Exactly solvable pieces for the spin-3/2 Heisenberg model on a bond-depleted checkerboard lattice, J = (1, 1, 1)

Spins 3/2 sit on an infinite checkerboard lattice with 1/6 of its bonds removed. Its 2D cell has four sites (A1, A2, B1, B2), and A2(−1,0) is A2 shifted by (−1,0) cells. Each cell's ten bonds form three symmetry classes:
class 1, J₁ = 1: A1–A2, A1–A2(−1,0) (making chains)
class 2, J₂ = 1: A1–B1, A1–B1(−1,−1), A2–B2, A2–B2(1,−1) (making chains)
class 3, J₃ = 1: A1–B2, A1–B2(0,−1), A2–B1, A2–B1(0,−1) (making chains)
H = Σ J Sᵢ·Sⱼ counts each bond once, with ħ = 1. Bound the ground-state energy per site, e.

Decimal bounds are rounded outwards (lower ones down, upper ones up). Gaps and percentages come from the printed numbers.

Let cₖ be the mean of ⟨S·S⟩ over class k. The classes have 1/2, 1 and 1 bonds per site, so e = (1/2)c₁ + c₂ + c₃. An operator inequality on a small piece, averaged over its symmetry copies, constrains c₁, c₂ and c₃ in any state. Minimizing e under such constraints gives a lower bound. A piece's sites are numbered as listed, and a sum of spins shares its letter with its quantum number.

Single bonds allow −15/4 ≤ c₁, c₂, c₃ ≤ 9/4, so e ≥ −75/8, with the optimum c = (−15/4, −15/4, −15/4).

Stars.
(a) On the four-arm star {A1, B1, B2, B2(0,−1), B1(−1,−1)}, K = S₂+S₃+S₄+S₅ and T = S₁+K give S₁·K = (1/2)T(T+1) − (1/2)K(K+1) − 15/8, with minimum −21/2 at (K, T) = (6, 9/2) (next −9 at (5, 7/2), then −15/2 at (4, 5/2)). Its bonds 1–2, 1–5 (class 2) and 1–3, 1–4 (class 3) give 2c₂ + 2c₃ ≥ −21/2, which the last optimum's −15 violates.
(b) On the six-arm star {A1, A2, B1, B2, A2(−1,0), B2(0,−1), B1(−1,−1)}, K = S₂+…+S₇ and T = S₁+K give S₁·K = (1/2)T(T+1) − (1/2)K(K+1) − 15/8, with minimum −15 at (K, T) = (9, 15/2) (next −27/2 at (8, 13/2), then −12 at (7, 11/2)). Its bonds 1–2, 1–5 (class 1), 1–3, 1–7 (class 2) and 1–4, 1–6 (class 3) give 2c₁ + 2c₂ + 2c₃ ≥ −15, which the last optimum's −45/2 violates.
By (a) and (b), e = (1/4)(2c₂ + 2c₃) + (1/4)(2c₁ + 2c₂ + 2c₃) ≥ −21/8 − 15/4 = −51/8, now at c = (−9/4, −9/4, −3).

Simplices.
(c) On the triangle {A1, A2, B2}, T = S₁+S₂+S₃ gives S₁·S₂ + S₁·S₃ + S₂·S₃ = (1/2)T(T+1) − 45/8, with minimum −21/4 at T = 1/2 (next −15/4 at 3/2, then −5/4 at 5/2). Its bonds 1–2 (class 1), 2–3 (class 2) and 1–3 (class 3) give c₁ + c₂ + c₃ ≥ −21/4, which the last optimum's −15/2 violates.
By (a) and (c), e = (1/4)(2c₂ + 2c₃) + (1/2)(c₁ + c₂ + c₃) ≥ −21/8 − 21/8 = −21/4, now at c = (0, −9/4, −3).

Complete multipartite pieces.
(d) On the square {A1, A2, B1, B2} (opposite corners first), K = S₁+S₂, L = S₃+S₄ and T = K+L give K·L = (1/2)T(T+1) − (1/2)L(L+1) − (1/2)K(K+1), with minimum −12 at (K, L, T) = (3, 3, 0) (next −11 at (3, 3, 1)). Its bonds 1–3, 2–4 (class 2) and 1–4, 2–3 (class 3) give 2c₂ + 2c₃ ≥ −12, which the last optimum's −21/2 satisfies.
They gain nothing, as c = (0, −9/4, −3) still satisfies the one inequality kept for these pieces.

Pieces with weighted inner bonds.
(e) On the bow tie {B1, A1, A2, A2(0,1), A1(1,1)}, K = S₂+S₃, L = S₄+S₅, M = K+L and T = S₁+M give 2S₁·M + S₄·S₅ + S₂·S₃ = T(T+1) − M(M+1) + (1/2)L(L+1) + (1/2)K(K+1) − 45/4, with minimum −33/2 at (K, L, M, T) = (2, 2, 4, 5/2), (2, 3, 5, 7/2) and (3, 3, 6, 9/2) (next −31/2 at (1, 2, 3, 3/2) and (1, 3, 4, 5/2)), up to swapping like groups of sites. Its bonds 2–3, 4–5 (class 1), 1–2, 1–5 (class 2) and 1–3, 1–4 (class 3), counted with their weights, give 2c₁ + 4c₂ + 4c₃ ≥ −33/2, which the last optimum's −21 violates.
By (e), e = (1/4)(2c₁ + 4c₂ + 4c₃) ≥ −33/8, now at c = (0, −3, −9/8).

Trial states give upper bounds.
Put B1 and B2 down and A1 and A2 up in every cell. Then 0 of 2, 4 of 4 and 4 of 4 bonds are antiparallel, so c = (9/4, −9/4, −9/4) and e ≤ −27/8 = −3.375.
On each antiparallel bond, with i up and j down, now apply exp(−2iθ SˣᵢSʸⱼ), and write s = sin θ, u = cos θ. These gates commute, and a partner of spin S shortens a site's mean spin by u^(2S). Summing 2S over a site's partners gives m = 12. With g = uᵐ⁻¹, a gated bond's ⟨S·S⟩ is multiplied by gᵢgⱼ + s(gᵢ + gⱼ), and any other's by u^(2S) for each partner that its ends don't share:
  c₁ = (9/4)u¹²
  c₂ = −(9/4)u²² − (9/2)su¹¹
  c₃ = −(9/4)u²² − (9/2)su¹¹
At s = 0.1, c ≈ (2.1183, −2.4403, −2.4403) and e ≤ −3.8214.

Each row keeps the pieces above it, except in the last column. Gaps run from the exact fractions above to the −3.8214 of the gated state, relative to its magnitude.
pieces added | inequalities kept for these pieces (the strongest for each left side) | e ≥ | gap | e ≥ from these and single bonds
single bonds | 6 | −9.3750 | 145% | −9.3750
stars | 16 | −6.3750 | 67% | −6.3750
simplices | 1 | −5.2500 | 37% | −6.3750
complete multipartite pieces | 1 | −5.2500 | 37% | −7.8750
pieces with weighted inner bonds | 114 | −4.1250 | 7.9% | −4.1250
The last column also rests on:
  for simplices, e = (1/2)c₂ + (1/2)c₃ + (1/2)(c₁ + c₂ + c₃) ≥ −15/8 − 15/8 − 21/8 = −51/8
  for complete multipartite pieces, e = (1/2)c₁ + (1/2)(2c₂ + 2c₃) ≥ −15/8 − 6 = −63/8
Of the inequalities kept in all rows together, 127 aren't printed above, as no bound in the table needs them.

So −4.1250 ≤ e ≤ −3.8214. With e ≤ −3.8214, the inequalities above force c₁ ≥ −2.858; c₂ ≤ 1.358; c₃ ≤ 1.358.

Varying J₂ alone also uses:
  2c₁ + c₂ + 4c₃ ≥ −57/4, from weights 2 (1–2, 1–3, 1–4) and 1 (3–4) on the tailed triangle {A1, B2(0,−1), A2, B2}
  c₁ + 4c₂ + 2c₃ ≥ −57/4, from weights 2 (1–2, 1–3, 1–4) and 1 (3–4) on the tailed triangle {B1, A1(1,1), A1, A2}
  4c₁ + 2c₂ + 4c₃ ≥ −33/2, from weights 2 (1–2, 1–3, 1–4, 1–5) and 1 (2–3, 4–5) on the bow tie {A1, A2, B2, A2(−1,0), B2(0,−1)}
  4c₁ + 4c₂ + 10c₃ ≥ −69/2, from weights 3 (4–5, 6–7) and 2 (1–2, 1–3, 1–4, 1–5, 1–6, 1–7) on the 7-site piece {A1, B2, B2(0,−1), A2, B1, A2(−1,0), B1(−1,−1)}
  10c₁ + 16c₂ + 16c₃ ≥ −66, from weights 5 (1–2, 1–3, 1–4, 1–5, 1–6, 1–7) and 3 (2–3, 2–4, 5–6, 5–7) on the 7-site piece {A1, A2, B1, B2, A2(−1,0), B2(0,−1), B1(−1,−1)}
The bound is then a broken line:
J₂ | optimal c | e ≥
0 to 1/4 | (−9/4, 9/4, −3) | −33/8 + (9/4)J₂
1/4 to 5/12 | (−9/8, 0, −3) | −57/16
5/12 to 2/3 | (−1, −3/4, −11/4) | −13/4 − (3/4)J₂
2/3 to 1 | (0, −9/8, −3) | −3 − (9/8)J₂
1 to 2 | (0, −3, −9/8) | −9/8 − 3J₂